Borromean windows of AABC and its parts, in Gaussian wells

Particles move in the three-dimensional continuum at zero total momentum, with H = Σkᵢpᵢ² + gΣxᵢⱼ v(rᵢⱼ), p = −i∇ and v(r) = −exp(−r²). Here k = ħ²/2m is 1 for A, 1/5 for B and 1 for C, and x is 1.7 for AA, 1 for AB, 1.7 for AC and 0.5 for BC. Like particles are bosons. For AAB, AAC, ABC and AABC, numbered as written, bound the critical g above which H has negative spectrum. Which can be bound while none of their parts is?

Bounds are rounded outwards (lower ones down, upper ones up), which can only narrow a proved window. The table's ratios come from the printed bounds, and are also rounded outwards.

Counting nodes at zero energy shows that p² + gv first binds at g₀ ∈ [2.684, 2.6841]. So a pair binds at g₀(kᵢ + kⱼ)/x, which is in [3.157, 3.158] for AA, [3.220, 3.221] for AB, [3.157, 3.158] for AC and [6.441, 6.442] for BC.
If the kinetic energy T is at least Σaᵢⱼpᵢⱼ², with each pᵢⱼ conjugate to rᵢⱼ, then H ≥ 0 for g ≤ g₀ min(a/x). The naive shares (kᵢ + kⱼ)/(number of bodies − 1) drop each pair's overall motion, and Hall and Post's (kᵢ + kⱼ)(mᵢ + mⱼ)/Σm do not. Better still, take a simplex with squared edges Dᵢⱼ, put (Dⱼₗ − Dᵢₗ)/2Dᵢⱼ of each spectator's pₗ into pᵢⱼ, match T whenever pᵢ = −pⱼ and the rest vanish, and tune D until a is nearly proportional to x. Shares and their equations are exact rationals, used unrounded, and decimals of a/x are rounded down. In the other direction, a trial state has negative energy above g = ⟨T⟩/⟨−Σxv⟩.

AAB. For AA and AB, the naive a/x = (10/17, 3/5) gives 1.578, and Hall and Post's (0.3361, 36/35) gives only 0.902. Edges D₁₂ = 25 and D₁₃ = 19 give p₁₂ = (p₁ − p₂)/2 and p₁₃ = (p₁ − p₃)/2 − (3/19)p₂. Matching needs
a₁₂ + 0.8657 a₁₃ ≈ 2
(1/4) a₁₂ + 1.1170 a₁₃ ≈ 1.2
so T ≈ 1.327 p₁₂² + 0.7772 (p₁₃² + p₂₃²). Now a/x ≥ (0.7806, 0.7772), and nothing binds up to 2.086. A Gaussian with ⟨r²⟩ ≈ (3.48, 2.73) has ⟨T⟩ ≤ 2.141 and ⟨Σxv⟩ ≤ −0.7035, so its energy is negative from g = 3.044.

AAC. For AA and AC, the naive a/x = (10/17, 10/17) gives 1.578, and Hall and Post's (0.7843, 0.7843) gives 2.105. Edges D₁₂ = 1 and D₁₃ = 1 give p₁₂ = (p₁ − p₂)/2 and p₁₃ = (p₁ − p₃)/2. Matching needs
a₁₂ + (1/2) a₁₃ = 2
(1/4) a₁₂ + (5/4) a₁₃ = 2
so T = (4/3) p₁₂² + (4/3) (p₁₃² + p₂₃²). Now a/x ≥ (0.7843, 0.7843), and nothing binds up to 2.105. A Gaussian with ⟨r²⟩ ≈ (3.00, 3.00) has ⟨T⟩ ≤ 3.000 and ⟨Σxv⟩ ≤ −0.9814, so its energy is negative from g = 3.057.

ABC. For AB, AC and BC, the naive a/x = (3/5, 10/17, 6/5) gives 1.578, and Hall and Post's (36/35, 0.3361, 72/35) gives only 0.902. Edges D₁₂ = 31, D₁₃ = 43 and D₂₃ = 40 give p₁₂ = (p₁ − p₂)/2 − (3/62)p₃, p₁₃ = (p₁ − p₃)/2 + (9/86)p₂ and p₂₃ = (p₂ − p₃)/2 + (3/20)p₁. Matching needs
a₁₂ + 0.1563 a₁₃ + 0.1225 a₂₃ ≈ 1.2
0.3007 a₁₂ + a₁₃ + 0.4225 a₂₃ ≈ 2
0.2040 a₁₂ + 0.3656 a₁₃ + a₂₃ ≈ 1.2
so T ≈ 0.9043 p₁₂² + 1.536 p₁₃² + 0.4539 p₂₃². Now a/x ≥ (0.9042, 0.9036, 0.9077), and nothing binds up to 2.425. A Gaussian with ⟨r²⟩ ≈ (2.59, 3.30, 3.16) has ⟨T⟩ ≤ 2.155 and ⟨Σxv⟩ ≤ −0.6095, so its energy is negative from g = 3.536.

AABC. For AA, AB, AC and BC, the naive a/x = (0.3921, 2/5, 0.3921, 4/5) gives 1.052, and Hall and Post's (5/17, 9/10, 5/17, 9/5) gives only 0.789. Edges D₁₂ = 74, D₁₃ = 58, D₁₄ = 81 and D₃₄ = 69 give p₁₂ = (p₁ − p₂)/2, p₁₃ = (p₁ − p₃)/2 − (4/29)p₂ − (3/29)p₄, p₁₄ = (p₁ − p₄)/2 + (7/162)p₂ + (11/162)p₃ and p₃₄ = (p₃ − p₄)/2 + (1/6)(p₁ + p₂). Matching needs
a₁₂ + 0.8139 a₁₃ + 0.4173 a₁₄ ≈ 2
(1/4) a₁₂ + 1.1311 a₁₃ + 0.1873 a₁₄ + (1/9) a₃₄ ≈ 1.2
(1/4) a₁₂ + 0.3653 a₁₃ + 1.2951 a₁₄ + (4/9) a₃₄ ≈ 2
0.3145 a₁₃ + 0.6450 a₁₄ + a₃₄ ≈ 1.2
so T ≈ 1.054 p₁₂² + 0.6214 (p₁₃² + p₂₃²) + 1.054 (p₁₄² + p₂₄²) + 0.3247 p₃₄². Now a/x ≥ (0.6201, 0.6214, 0.6200, 0.6493), and nothing binds up to 1.664. A Gaussian with ⟨r²⟩ ≈ (3.13, 2.55, 3.35, 2.94) has ⟨T⟩ ≤ 3.520 and ⟨Σxv⟩ ≤ −1.446, so its energy is negative from g = 2.435.

Sums of correlated Gaussians (their number and time in brackets) give upper bounds. The last column is the critical g relative to the g at which one of the cluster's pairs first binds, so it is at most 1.
cluster | critical g ≥ | ≤, small basis | ≤, large basis | ratio
AAB | 2.086 | 2.505 (8, 0.1 s) | 2.495 (32, 1 s) | [0.660, 0.791]
AAC | 2.105 | 2.519 (8, 0.1 s) | 2.507 (32, 1.1 s) | [0.666, 0.795]
ABC | 2.425 | 2.888 (8, 0.1 s) | 2.853 (32, 0.7 s) | [0.767, 0.904]
AABC | 1.664 | 2.117 (10, 0.2 s) | 2.104 (48, 4.5 s) | [0.526, 0.667]
AAB is bound with no bound part for 2.495 < g ≤ 3.157. AAC is bound with no bound part for 2.507 < g ≤ 3.157. ABC is bound with no bound part for 2.853 < g ≤ 3.157. AABC has negative spectrum before any pair does, but AAB is only excluded up to 2.086, so which of them binds first is undecided.